Weighted clusters for the spin-1/2 XY model on a 2/9-depleted kagome lattice, J = (1, 0.8, 0.8), Δ = 0

Spins 1/2 sit on an infinite kagome lattice with 2/9 of its sites removed. Its 2D cell has seven sites (A, B1 to B4, C1, C2), and C1(0,1) is C1 shifted by (0,1) cells. Each cell's ten bonds form three symmetry classes:
class 1, J₁ = 1: A–B1, A–B2, A–B3, A–B4 (making four-arm stars)
class 2, J₂ = 0.8: B1–C1, B2–C2, B3–C1(0,1), B4–C2(1,−1) (making three-site paths)
class 3, J₃ = 0.8: B1–B2, B3–B4 (making dimers)
H = Σ J (SˣᵢSˣⱼ + SʸᵢSʸⱼ + Δ SᶻᵢSᶻⱼ) counts each bond once, with Δ = 0 and ħ = 1. Bound the ground-state energy per site, e.

Bounds are rounded outwards (lower ones down, upper ones up). Gaps and percentages come from the printed numbers.

Let t₁, t₂, t₃ be the means of ⟨SˣSˣ + SʸSʸ⟩ over each class and z₁, z₂, z₃ those of ⟨SᶻSᶻ⟩ over each class. Then e = (4/7)t₁ + (16/35)t₂ + (8/35)t₃. One bond splits by its total Sᶻ, with levels −0.5, 0.5, 0 in class 1; −0.4, 0.4, 0 in classes 2 and 3. Term by term, e ≥ −(4/7) × 0.5 − (6/7) × 0.4 > −0.6286.

Any state bounds e from above. These repeat a unit along the given cell vectors, perhaps with commuting or disjoint gates on top, so that interval arithmetic can evaluate them on the infinite lattice.
optimized unit | repeated by | e ≤
seven unentangled spins | (1,0) (0,1) | −0.2160
seven spins with 10 commuting gates exp(−iθSᶻSᶻ), one a bond, in local axes | (1,0) (0,1) | −0.2541
one 16-site and one 12-site cluster | (2,−2) (1,1) | −0.2535
one 16-site and one 12-site cluster joined by five 4-site gates | (2,−2) (1,1) | −0.2662

For Anderson's cluster bound, spread one cell's total couplings, 4 for t₁, 3.2 for t₂, 1.6 for t₃, 0 for z₁, 0 for z₂ and 0 for z₃, over the matching terms in a cluster, to make an operator W. Averaged over its symmetry copies, ⟨W⟩ = 7e in the ground state, so e ≥ λ/7 for its lowest eigenvalue λ. The weights can be tuned, and other terms added with weights that cancel over equivalent places, since neither changes that average. These are six of 50 clusters tried with tuned weights, each the best trade-off of bound and simplicity in its size range, except IV, picked as a weaker contrast:
I, B1 with its three neighbours and two further sites: B1, A, B2, C1, B4, B3(0,−1)
II, B1 with its three neighbours and four further sites: B1, A, B2, C1, B4, B3, B3(0,−1), C2
III, a triangle with its four neighbours and two further sites: A, B1, B2, B3, B4, C1, C2, B3(0,−1), B4(−1,1)
IV, A with its four neighbours and four further sites: A, B1, B2, B3, B4, C1, C2, C1(0,1), C2(1,−1)
V, A with its four neighbours and seven further sites: A, B3, B4, B2, B1, C1(0,1), C2, C2(1,−1), C1, B1(0,1), B2(1,−1), B4(−1,1)
VI, A with its four neighbours and eight further sites: A, B1, B2, B3, B4, C1, C2, C1(0,1), C2(1,−1), B1(0,1), B3(0,−1), B2(1,−1), B4(−1,1)

The table has certified lower bounds on e, with the number of free weights in brackets. The gap is from a row's best bound to the best trial state's energy, relative to that energy's magnitude, 0.2662.
cluster | sites | bonds by class | equal weights | tuned weights | added pair terms | added four-site terms | gap | seconds
I | 6 | 3+2+1 | −0.3535 | −0.2899 (6) | none free | none free | 8.9% | 0.2
II | 8 | 4+3+2 | −0.3028 | −0.2813 (12) | −0.2809 (24) | not run | 5.5% | 0.3
III | 9 | 4+4+2 | −0.2861 | −0.2778 (6) | none free | not run | 4.4% | 0.3
IV | 9 | 4+4+2 | −0.3109 | none free | none free | none free | 17% | 0.2
V | 12 | 4+7+2 | −0.2849 | −0.2759 (20) | −0.2755 (86) | not run | 3.5% | 4
VI | 13 | 4+8+2 | −0.2791 | −0.2745 (2) | none free | not run | 3.1% | 1
On VI, tuned weights close 36% of the gap from −0.2791 and added pair terms none. The 8 sites of II beat the 9 of IV by 0.03.

Number the sites of VI from 1 to 13. Each row's terms share its weight evenly.
for | terms | equal weight | mean in a ground state of that W | tuned weight
t₁ | 1–2, 1–3, 1–4, 1–5 | 4 | −0.174 | 4
t₂ | 2–6, 3–7, 4–8, 5–9 | 1.6 | −0.254 | 2.1
t₂ | 6–11, 7–13, 8–10, 9–12 | 1.6 | −0.416 | 1.1
t₃ | 2–3, 4–5 | 1.6 | −0.116 | 1.6
z₁ | 1–2, 1–3, 1–4, 1–5 | 0 | −0.071 | 0
z₂ | 2–6, 3–7, 4–8, 5–9 | 0 | −0.070 | −0.3
z₂ | 6–11, 7–13, 8–10, 9–12 | 0 | −0.175 | 0.3
z₃ | 2–3, 4–5 | 0 | −0.056 | 0
Equal weights let t₂ be −0.416 on 6–11 but −0.254 on the equivalent 2–6. Tuning gives these two terms the weights 0.28 and 0.53, and both means become −0.338 in a mixture of the tuned W's lowest states. For total Sᶻ = 1/2, 3/2, 5/2, 7/2, 9/2, W's lowest levels are −1.9219, −1.9140, −1.7501, −1.4585, −1.1533, and no other sector goes below the least of them. With these rounded weights, interval Cholesky factorization proves W ≥ −1.9219, so e ≥ −0.2746. The table's −0.2745 comes from a separate certificate, with the weights tuned to seven decimals.

The best lower bound is the table's entry for VI with tuned weights, whose certificate isn't printed. So −0.2745 ≤ e ≤ −0.2662, which is 0.0502 to 0.0585 below the unentangled state's −0.2160. Diagonalizing 14 sites with periods (1,1) (1,−1) gives an uncertified −0.2774, which the lower bound rules out for the infinite lattice.
uncertified mean | optimum of cluster VI | best trial state | difference × coefficient in e
t₁ | −0.2028 | −0.2225 | −0.0113
t₂ | −0.3379 | −0.3332 | 0.0021
t₃ | −0.0177 | 0.0576 | 0.0172
z₁ | −0.0650 | −0.0608 | 0.0000
z₂ | −0.1186 | −0.1154 | 0.0000
z₃ | −0.0126 | 0.0150 | 0.0000
The last column adds up to 0.0080, which differs from cluster VI's gap of 0.0083 owing to rounding.

Retuning cluster V, without added terms, at other values of Δ gives these bounds, beside some of its uncertified means:
Δ | e ≥ | z₁ | z₂ | z₃
−0.6 | −0.2339 | −0.03 | −0.09 | 0.06
−0.4 | −0.2447 | −0.04 | −0.10 | 0.04
−0.2 | −0.2585 | −0.06 | −0.11 | 0.03
0.2 | −0.2966 | −0.07 | −0.13 | −0.03
0.4 | −0.3188 | −0.08 | −0.14 | −0.04
0.8 | −0.3671 | −0.08 | −0.15 | −0.04
Used as a trial state at another Δ, the original ground state has energy e + ((4/7)z₁ + (16/35)z₂ + (8/35)z₃)(Δ), which can't be below that row's bound. Since e ≤ −0.2662, Δ = 0.8 gives (4/7)z₁ + (16/35)z₂ + (8/35)z₃ ≥ (−0.3671 + 0.2662)/0.8 ≥ −0.127 and Δ = −0.6 gives (4/7)z₁ + (16/35)z₂ + (8/35)z₃ ≤ (−0.2339 + 0.2662)/(−0.6) ≤ −0.053.